Nucleation of superconductivity at a surface in a stepped magnetic field

The linearized Ginzburg–Landau operator H = −∂²/∂x² + (−i∂/∂y − A(x))² + V(x) acts in the continuum half-plane, with ∂ψ/∂x = ½ψ at x = 0. The field B = A′ is 0 for 0 < x < 1, 0 for 1 < x < 1.5 and 1 for x > 1.5, and A(0) = 0. V is −0.5 for 1 < x < 1.5, and otherwise 0. Enclose E, the bottom of the spectrum.

Bounds are rounded outwards (lower ones down, upper ones up), and the least values of G and the parabolas' minima are rounded down. Gaps come from the printed numbers.

Here A = 0, 0 and x − 1.5 in turn. For ψ = e^(iky)f(x), the potential for f is (A − k)² + V, with lowest level E(k).

From above, take f = 21 + 8x − 4x² on 0 < x < 3.5, and 0 elsewhere.
x | ∫f² | ∫f′² | ∫Af² | ∫A²f²
0 to 1 | 8423/15 | 64/3 | 0 | 0
1 to 1.5 | 4564/15 | 8/3 | 0 | 0
1.5 to 3.5 | 7936/15 | 992/3 | 4672/15 | 28928/105
The best k is ⟨A⟩ ≈ 0.2233, with energy 0.2543 + 0.1975 − 0.0499 + 0.0490 (the last from V and the boundary), so E ≤ 0.451.

At k = 0.2, for any continuous F, expanding ∫(f′ + Ff)² ≥ 0 bounds E(k) by the least of G = F′ − F² + (A − 0.2)² + V.
x | F | G | least
0 to 0.25 | −0.5 + 0.52x | 0.31 + 0.52x − 0.2704x² | 0.310
0.25 to 0.5 | −0.48 + 0.44x | 0.2496 + 0.4224x − 0.1936x² | 0.343
0.5 to 0.75 | −0.44 + 0.36x | 0.2064 + 0.3168x − 0.1296x² | 0.332
0.75 to 1 | −0.41 + 0.32x | 0.1919 + 0.2624x − 0.1024x² | 0.331
1 to 1.25 | −0.89 + 0.8x | −0.4521 + 1.424x − 0.64x² | 0.327
1.25 to 1.5 | −0.99 + 0.88x | −0.5601 + 1.7424x − 0.7744x² | 0.311
1.5 to 1.75 | −0.45 + 0.52x | 3.2075 − 2.932x + 0.7296x² | 0.310
1.75 to 2 | −0.59 + 0.6x | 3.1419 − 2.692x + 0.64x² | 0.317
2 to 2.25 | −0.59 + 0.6x | 3.1419 − 2.692x + 0.64x² | 0.311
2.25 to 2.5 | −0.59 + 0.6x | 3.1419 − 2.692x + 0.64x² | 0.324
above 2.5 | −1.34 + 0.9x | 1.9944 − 0.988x + 0.19x² | 0.710
The boundary term has the right sign, as F(0) = −0.5 ≥ −0.5, so E(0.2) ≥ 0.310, against an uncertified estimate of 0.375.

Outside −2.5 ≤ k ≤ 2.5, |A − k| ≥ 2.5 for 0 ≤ x ≤ 1.5. Any zero of A − k then has 2.5 magnetic lengths of uniform field on each side. Cut out with Neumann ends, that oscillator starts above 0.98|B|, and the potential is higher everywhere else, so E(k) ≥ 0.98. In between, E(k) − k² is a minimum of functions linear in k, so it's concave and lies above its chords. Fine step potentials bound E(k) at each node:
k | E(k) ≥ | parabola below E back to the last node (rounded) | its minimum
−2.5 | 6.944 | – | –
0.1 | 0.376 | k² − 0.1262k + 0.3786 | 0.374 at 0.06
0.3 | 0.388 | k² − 0.3400k + 0.4000 | 0.371 at 0.17
1 | 0.768 | k² − 0.7571k + 0.5251 | 0.381 at 0.38
1.7 | 0.981 | k² − 2.3957k + 2.1637 | 0.728 at 1.20
2.5 | 0.999 | k² − 4.1775k + 5.1928 | 0.829 at 2.09
The weakest stretch, 0.1 to 0.3, gives E ≥ 0.371.

Finite elements at k = 0.16 give E ≤ 0.373283. Adding nodes where the bound is weakest, with each E(k) bounded to five places:
nodes | weakest k | lower | gap/max abs(B) | seconds
2 | 0.59 | −2.7 | 3.1 | 0.4
4 | 1.67 | 0.315 | 0.058 | 0.7
7 | 0.16 | 0.37312 | 1.6e-4 | 1
8 | 0.15 | 0.373226 | 5.7e-5 | 1
With 8 nodes, the parabolas stay above the unrounded upper bound outside [0.1, 0.17], so any minimizing k lies there.

At k = 0.16, ⟨x⟩ ≈ 1.18, ⟨(A − k)²⟩ ≈ 0.109 and E″ ≈ 1.6, and the regions hold 0.4356, 0.2520 and 0.3124 of the state (uncertified). The band dips at least 0.626 below the bulk Landau level 1.